Quantum free energy of a sextic well with a negative quartic term at T = 2

With ħ and Boltzmann's constant 1, H = p²/2 + V on the whole line, and V = x⁶ − 3x⁴ + 2x². Bound F = −T ln Z, where Z = tr e^(−H/T).

Bounds are rounded outwards (lower ones down, upper ones up), and the gaps between them come from the printed numbers, unless stated otherwise.

Take a Gaussian state centred at 0 with variances 3/7 in x and 7/3 in p. By Wick, ⟨x⁶⟩ = 405/343, ⟨x⁴⟩ = 27/49 and ⟨x²⟩ = 3/7, so ⟨H⟩ = 7/6 + 405/343 − 81/49 + 6/7 = 3193/2058. The variances' product is (n + ½)² = 1, and that Bose occupation n gives the entropy S = (n + 1)ln(n + 1) − n ln n ≈ 0.9548. Any state has ⟨H⟩ − TS ≥ F (Gibbs–Bogoliubov), so F ≤ −0.3580.

Oscillator states |n⟩ of frequency 2 have ⟨H⟩ = (5/16)n³ − (21/32)n² + (3/2)n + 43/64, whose lowest values are 0.672, 1.828, 3.547, 7.703, 16.172. By Peierls's inequality their Boltzmann factors sum to at most Z, so all those with n ≤ 39 together give F ≤ −0.5352.

From below, V = (11/16)x² − 49/32 + P with P = (x² + 1/2)(x² − 7/4)² ≥ 0. Dropping P lowers every level, and leaves a harmonic well with floor −49/32 and ω² = 11/8. The floor plus T ln(2 sinh(ω/2T)), about −1.5313 − 1.0393, gives F ≥ −2.5706.

Golden–Thompson, tr e^(A+B) ≤ tr e^A e^B, puts F above its classical value: Z ≤ √(T/2π) ∫e^(−V/T). The first factor is 0.56419, and interval arithmetic puts the integral at most 3.04001, so F ≥ −1.0790. Keeping ω²x²/2 with the kinetic energy, for ω = 3/2, Mehler's kernel gives Z ≤ √(ω/(2π sinh(ω/T))) ∫exp((κx² − V)/T) with κ = ω²/2 − Tω tanh(ω/2T) ≈ 0.04993. The first factor is 0.53881, and with κ unrounded the integral is at most 3.107721, so F ≥ −1.0310.

Jensen's inequality for paths about their centroid (Feynman–Hibbs) smears V with variance 1/(12T) = 1/24 into x⁶ − (19/8)x⁴ + (85/64)x² + 317/4608. The same formula then bounds Z from below, with an integral of at least 2.6946, so F ≤ −0.8377. Binding paths to their centroid with frequency ω = 3 (Feynman–Kleinert) cuts the variance to v = (T/ω²)(u coth u − 1) ≈ 0.040183, where u = ω/2T, and adds T ln(sinh u/u) − ω²v/2 ≈ 0.00328. The potential is then about x⁶ − 2.397x⁴ + 1.349x² + 0.07009. Unrounded, it gives an integral of at least 2.70086, so F ≤ −0.8424.

Another split, picked for its gap in a larger basis, is V = (22/3)x² − 448/27 + P with P = (x² + 7/3)(x² − 8/3)². Now keep P, and let Π project on the harmonic well's lowest states. The levels of ΠHΠ bound F from above. Replacing P by the smaller PΠ(ΠPΠ)⁻¹ΠP (Bazley–Fox) bounds it from below, and changes only finitely many harmonic levels, so the rest sum exactly. Gaps are relative to the estimated mean energy above V's minimum, Δ ≈ 1.84.
states | F ≥ | F ≤ | gap/Δ | time
2 | −7.508 | 0.479 | 434% | <0.01 s
4 | −2.092 | −0.307 | 97% | <0.01 s
6 | −0.933 | −0.753 | 9.8% | <0.01 s
8 | −0.881 | −0.833 | 2.6% | <0.01 s
12 | −0.8632 | −0.8588 | 0.24% | <0.01 s
16 | −0.86178 | −0.86123 | 0.030% | <0.01 s
24 | −0.8616090 | −0.8616024 | 0.00036% | <0.01 s
32 | −0.8616074 | −0.8616071 | 1.6×10⁻⁵% | <0.01 s
With 12 states the first levels lie in [0.4959, 0.4969], [1.489, 1.494], [3.127, 3.137], [5.65, 5.68], [8.65, 8.70]. With the first split, 12 states would leave an unrounded gap of 9.7% of Δ. That split's harmonic bound beats the first row's lower bound.

These are the bounds on F over a range of temperatures, with each simple method's parameters chosen anew.
T | harmonic: F ≥ | classical: F ≥ | Mehler: F ≥ | 32 states | Gaussian: F ≤ | Peierls: F ≤ | Hibbs: F ≤ | Kleinert: F ≤
8 | −15.070 | −10.815 | −10.776 | [−10.685, −10.684] | −9.003 | −9.856 | −10.682 | −10.682
4 | −6.251 | −3.774 | −3.729 | [−3.605, −3.604] | −2.674 | −3.099 | −3.596 | −3.597
2 | −2.571 | −1.079 | −1.031 | [−0.862, −0.861] | −0.358 | −0.535 | −0.837 | −0.842
1 | −1.102 | −0.144 | −0.097 | [0.126, 0.127] | 0.389 | 0.336 | 0.184 | 0.172
1/2 | −0.553 | 0.105 | 0.148 | [0.429, 0.430] | 0.573 | 0.567 | 0.531 | 0.503